The best shape of cluster for the ionic Hubbard model on the diamond lattice at n = 5/4

Spin-½ electrons move on an infinite three-dimensional lattice with sites A and B in each cell. Each cell's bonds, with the far end's cell offset in brackets, are A–B, B–A(1,0,0), B–A(0,1,0), B–A(0,0,1). Each site has four bonds.

  H = −Σ_bonds t T_ij + Σ_sites [U d_i + ε n_i],

with T_ij = Σ_σ (c†_iσ c_jσ + h.c.), n_i = n_i↑ + n_i↓ and d_i = n_i↑ n_i↓. Here t = 1 and U = 12; ε = −2 on A; ε = 2 on B. There are n = 5/4 electrons per site, or 5/2 per cell, and e is the ground-state energy per site.

Which of these clusters of six sites gives the highest lower bound on e? Sites are named by position, so B100 is site B of cell (1,0,0).
  (a) A001 B001 B010 A011 B100 A110
  (b) A011 B011 A012 B101 B110 A111
  (c) B010 A011 B011 B100 A110 B110
  (d) A010 B010 A011 A100 B100 A110
  (e) A000 B000 A001 B001 A010 A100
  (f) A011 B011 B101 B110 A111 B111
  (g) A001 B001 B010 A011 B100 A101
  (h) A011 B011 A101 B101 B110 A111
  (i) B000 A001 B001 A010 B010 A011

Bounds are rounded outwards (lower ones down, upper ones up). Gaps come from the printed numbers.

Averaging a ground state over the lattice's symmetries keeps its energy and gives equivalent terms equal means. So if a cluster operator h has the same total coefficient, for each type of term, as one cell of H − μ Σ n_i, then 2e − 2.5μ = ⟨h⟩, which is at least the lowest level λ of h over all sectors of particle number and Sᶻ. Each bound has its own best μ, and a cluster's means refer to a mixture of the lowest states of h with the right density. A cell has four bonds, so with the sites numbered as listed, equal weights are:
cluster | bonds | shape | weight of a bond | of a site (A, B)
(a) | 12 24 34 36 56 | path | 4/5 | 1/3, 1/3
(b) | 12 23 26 46 56 | tree | 4/5 | 1/3, 1/3
(c) | 12 15 23 45 56 | tree | 4/5 | 1/2, 1/4
(d) | 12 23 26 45 56 | tree | 4/5 | 1/4, 1/2
(e) | 12 23 25 26 34 | tree | 4/5 | 1/4, 1/2
(f) | 12 25 35 45 56 | tree | 4/5 | 1/2, 1/4
(g) | 12 24 26 34 56 | tree | 4/5 | 1/3, 1/3
(h) | 12 26 34 46 56 | tree | 4/5 | 1/3, 1/3
(i) | 12 14 23 36 45 56 | 6-ring | 2/3 | 1/3, 1/3

Upper bounds come from trial states. Uncorrelated sites, filled at random so as to minimize just the on-site terms, have energy 2.5. A Hartree–Fock state in a doubled cell (local spins up to 0.44, a net spin of 0.12 per site, densities that differ by up to 0.73 on equivalent sites) gives e ≤ 2.0935. Separate rods holding 3/4 of the bonds, in matrix-product states of bond dimension 120, give e ≤ 2.0319. A gap is the distance from a lower bound to 2.0319, relative to the energy 2.5 − 2.0319 = 0.4681 gained over the uncorrelated sites.

Each bound is at its best μ. N lists the particle numbers in one optimal mixture, with uncertified probabilities.
cluster | equal weights | optimized weights | gap | N | seconds
(a) | 1.2299 | 1.3019 | 156% | 7 (0.50), 8 (0.50) | 0.4
(b) | 1.2733 | 1.4644 | 121% | 7 (0.50), 8 (0.50) | 0.3
(c) | 1.3125 | 1.4128 | 132% | 7 (0.87), 8 (0.13) | 0.4
(d) | 1.2429 | 1.3902 | 137% | 6 (0.01), 7 (0.08), 8 (0.91) | 0.5
(e) | 1.3417 | 1.5846 | 96% | 7 (0.26), 8 (0.59), 9 (0.15) | 0.4
(f) | 1.3866 | 1.5295 | 107% | 7 (0.88), 8 (0.12) | 0.5
(g) | 1.2586 | 1.4065 | 134% | 7 (0.50), 8 (0.50) | 0.4
(h) | 1.2772 | 1.4321 | 128% | 7 (0.50), 8 (0.50) | 0.5
(i) | 1.4484 | 1.4484 | 125% | 7 (0.50), 8 (0.50) | 0.2

Cluster (e) is best after optimization, while with equal weights (i) is best. More bonds do not settle it: (i) has 6, against 5 in (e). Reweighting helps (e) most, by 0.2429.

The weights of (a), at μ = 10.33, round to
  h = −0.39 T_12 − 1.11 T_24 − 1.26 T_34 − 0.81 T_36 − 0.43 T_56 + 0.99 d_1 + 7.37 d_4 + 3.64 d_6 + 4.51 d_2 + 6.44 d_3 + 1.05 d_5 − 1.01 n_1 − 7.57 n_4 − 3.75 n_6 − 3.15 n_2 − 4.47 n_3 − 0.71 n_5.
With 0, 1, 2, … electrons the lowest levels are about 0.00, −8.25, −13.73, −17.54, −20.80, −21.90, −22.89, −23.220, −23.222, −22.86, −22.19, −20.21, −17.32. The proved minimum gives e ≥ [−23.2218 + 10.33 × 2.5]/2 = 1.3016. A separate certificate, not shown, has less rounded coefficients, and its own minimum over all particle numbers gives 1.3019.

The weights of (f), at μ = 10.07, round to
  h = −0.2 T_12 − 1.05 T_25 − 2.75(T_35 + T_45 + T_56)/3 − 0.03 d_1 + 12.03 d_5 + 4.34 d_2 + 7.66(d_3 + d_4 + d_6)/3 − 0.02 n_1 − 12.05 n_5 − 2.88 n_2 − 5.19(n_3 + n_4 + n_6)/3.
The levels are about 0.00, −12.40, −16.50, −18.76, −20.37, −21.97, −22.106, −22.118, −22.117, −21.46, −20.57, −18.80, −16.28. The proved minimum gives e ≥ [−22.1182 + 10.07 × 2.5]/2 = 1.5284. A separate certificate with less rounded coefficients gives 1.5295.

For (e), at μ = 9.43, h is the sum over rows of the coefficient times the average of the operators.
operators | equal share | mean at equal shares (uncertified) | optimized coefficient, rounded
T_ij, total −4:
  T_12, T_25, T_26 | 3/5 | 0.94 | −2.85
  T_23 | 1/5 | 0.55 | −1.04
  T_34 | 1/5 | 1.11 | −0.11
d_i on A, total 12:
  d_1, d_5, d_6 | 3/4 | 0.62 | 8.32
  d_3 | 1/4 | 0.12 | 3.68
d_i on B, total 12:
  d_2 | 1/2 | 0.16 | 11.67
  d_4 | 1/2 | 0.04 | 0.33
n_i on A, total −11.43:
  n_1, n_5, n_6 | 3/4 | 1.61 | −7.89
  n_3 | 1/4 | 1.08 | −3.54
n_i on B, total −7.43:
  n_2 | 1/2 | 1.06 | −7.21
  n_4 | 1/2 | 0.98 | −0.22
The levels are about 0.00, −7.96, −12.17, −15.08, −17.54, −19.94, −20.25, −20.404, −20.406, −20.407, −20.25, −18.93, −13.72. The proved minimum gives e ≥ [−20.4075 + 9.43 × 2.5]/2 ≥ 1.5837. A separate certificate with less rounded coefficients gives 1.5846. Equal weights let ⟨T_34⟩ exceed ⟨T_23⟩ by 0.56, and the optimum brings both to about 0.74.

The gap 0.4473 of (e) splits among the terms of H by the difference of their uncertified means:
term | coefficient per site | mean in the bound | in the best trial state | part of the gap
T_ij | −2 | 0.74498 | 0.39560 | 0.6988
d_i on A | 6 | 0.45423 | 0.46466 | 0.0626
d_i on B | 6 | 0.12303 | 0.07539 | −0.2858
n_i on A | −1 | 1.44446 | 1.45860 | −0.0141
n_i on B | 1 | 1.05554 | 1.04140 | −0.0141
These approximate parts add up to 0.4474.

Two shapes can share H, each adding its own λ. Pairing (e) with (a), (b), (c), (d), (f), (g), (h) or (i) gains nothing at this precision.

Result: 1.5846 ≤ e ≤ 2.0319, a gap of 96%. The lower bound comes from the separate certificate for cluster (e). The best mean-field energy found, 2.0935, is too high by 0.0616 to 0.5089.

With U set to zero, the optimized bounds become (a) −2.8669, (b) −2.5551, (c) −2.5551, (d) −2.8561, (e) −2.7904, (f) −2.3285, (g) −2.8203, (h) −2.5551 and (i) −2.6693, so now (f) is best.